Bounds on the spread of a 5σ hole in phosphaethyne

Phosphaethyne, HCP, is linear, in the order H–C–P along z. It has C–H = 1.08 Å and C–P = 1.54 Å. Ĥ is the Coulomb Hamiltonian of 10 electrons (12 more are frozen) in 9 orbitals: 5σ² 6σ² 7σ² 2π⁴ of Hartree–Fock (RHF) in cc-pVDZ, and the 4 virtual combinations closest to the STO-3G space. Its rounded integrals define a finite-basis problem, not the continuum one. Energies are in eV, with totals counted from E(RHF) = −379.127 Eh. The Fock levels are 5σ −26.28 (52% on C), 6σ −19.72 (48% on C), 7σ −13.31 (79% on P), 2π −10.34 (51% on C), 3π 5.72 (51% on P), 8σ 12.93 (40% on C) and 9σ 22.16 (43% on C). Percentages are uncertified weights of orbitals on atoms and, below, of vectors in excitations i → a of the RHF determinant (only the largest are listed).

ψ is the lowest of 1436 ¹A₁ states (in C₂v). An electron is suddenly removed from 5σ. Bound the probability F(t) that the ion is left less than t above ψ, from k Lanczos steps on the normalized hole state. Their diagonal and off-diagonal elements a_k and b_k are fixed by its first 2k energy moments (ψ comes from an untimed, verified diagonalization). Bounds are rounded outwards. Widths are taken from the printed bounds; other table entries, intermediate steps and diagnostics use unrounded values.

The 5σ spin orbital has occupation 0.9928, and its hole spreads over 2308 ²A₁ states with mean a₁ = 26.462, against Koopmans' 26.28. The variance, b₁² = 5.721², is 17% 5σ 7σ → 9σ, 16% 6σ 2π → 3π and 12% 5σ 2π → 3π. By Cantelli, F(18) ≤ 5.721²/(5.721² + 8.462²) ≈ 0.314 and F(42) ≥ 15.538²/(5.721² + 15.538²) ≈ 0.880.

With a₂ = 44.189 and b₂ = 16.733, the orthonormal polynomials at t = 30 are p₁ = 3.538/5.721 = 0.6184 and p₂ = (−14.189×0.6184 − 5.721)/16.733 = −0.8663. So a line at 30 can hold at most 1/(1 + 0.6184² + 0.8663²) ≈ 0.469. It does so when the Lanczos matrix is extended to 3×3 with the diagonal element 30 − 16.733×0.6184/(−0.8663) ≈ 41.9, which gives the rounded weights 0.5158 at 22.2, 0.4689 at 30 and 0.0154 at 60.4. By the Chebyshev–Markov–Stieltjes inequalities, its weight below t, without and with that line, encloses the true one: F(30) is in [0.515, 0.985]. No gap is needed.

The chain goes on with (a, b) = (49.5, 21.0), (66.5, 26.0), …, and 32 steps take 200 ms. The table bounds F(t), and its last row the most that any cell of a fine partition of the energy axis can hold:
t | k = 1 | k = 2 | k = 4 | k = 8 | k = 16 | k = 32
18 | [0, 0.314] | [0, 0.142] | [0, 0.076] | [0, 0.062] | [0, 0.031] | [0.007, 0.009]
22 | [0, 0.622] | [0, 0.480] | [0, 0.460] | [0.011, 0.373] | [0.043, 0.274] | [0.063, 0.074]
24 | [0, 0.844] | [0, 0.823] | [0.014, 0.752] | [0.052, 0.659] | [0.116, 0.539] | [0.353, 0.395]
26 | [0, 0.994] | [0.032, 0.967] | [0.142, 0.908] | [0.186, 0.868] | [0.298, 0.750] | [0.376, 0.519]
28 | [0.067, 1] | [0.281, 0.980] | [0.344, 0.967] | [0.422, 0.947] | [0.495, 0.924] | [0.723, 0.877]
30 | [0.276, 1] | [0.515, 0.985] | [0.544, 0.980] | [0.636, 0.968] | [0.763, 0.944] | [0.843, 0.908]
34 | [0.634, 1] | [0.744, 0.993] | [0.802, 0.986] | [0.859, 0.978] | [0.898, 0.968] | [0.923, 0.958]
42 | [0.880, 1] | [0.886, 1] | [0.937, 0.993] | [0.950, 0.988] | [0.962, 0.983] | [0.969, 0.979]
any one line | ≤ 1 | ≤ 0.96 | ≤ 0.79 | ≤ 0.70 | ≤ 0.50 | ≤ 0.44

Diagonalization (uncertified) finds the main lines 0.055 at 18.97 (50% 7σ 2π → 3π), 0.30 at 22.76 (48% 6σ 2π → 3π), 0.41 at 27.08 (39% 5σ hole) and 0.039 at 30.85 (30% 6σ 2π → 3π). The widest interval left, at t = 28, is 0.92 eV from the line at 27.08. At k = 32, the moments prove that no state of the ion holds half of the 5σ hole, so the orbital picture fails for it.

For each hole, the same bounds on F at a window's two ends bound the weight in it:
hole | occupation | a₁ | b₁ | k | heaviest Ritz line | window | weight in it
5σ | 0.993 | 26.46 | 5.72 | 32 | 0.430 at 27.12 | 25 to 29 | [0.391, 0.522]
6σ | 0.990 | 20.01 | 5.64 | 32 | 0.535 at 17.56 | 16 to 20 | [0.853, 0.855]
7σ | 0.990 | 13.59 | 4.91 | 32 | 0.938 at 12.56 | 11 to 15 | [0.937, 0.939]
2π | 0.965 | 11.18 | 3.77 | 32 | 0.978 at 10.65 | 9 to 13 | [0.977, 0.979]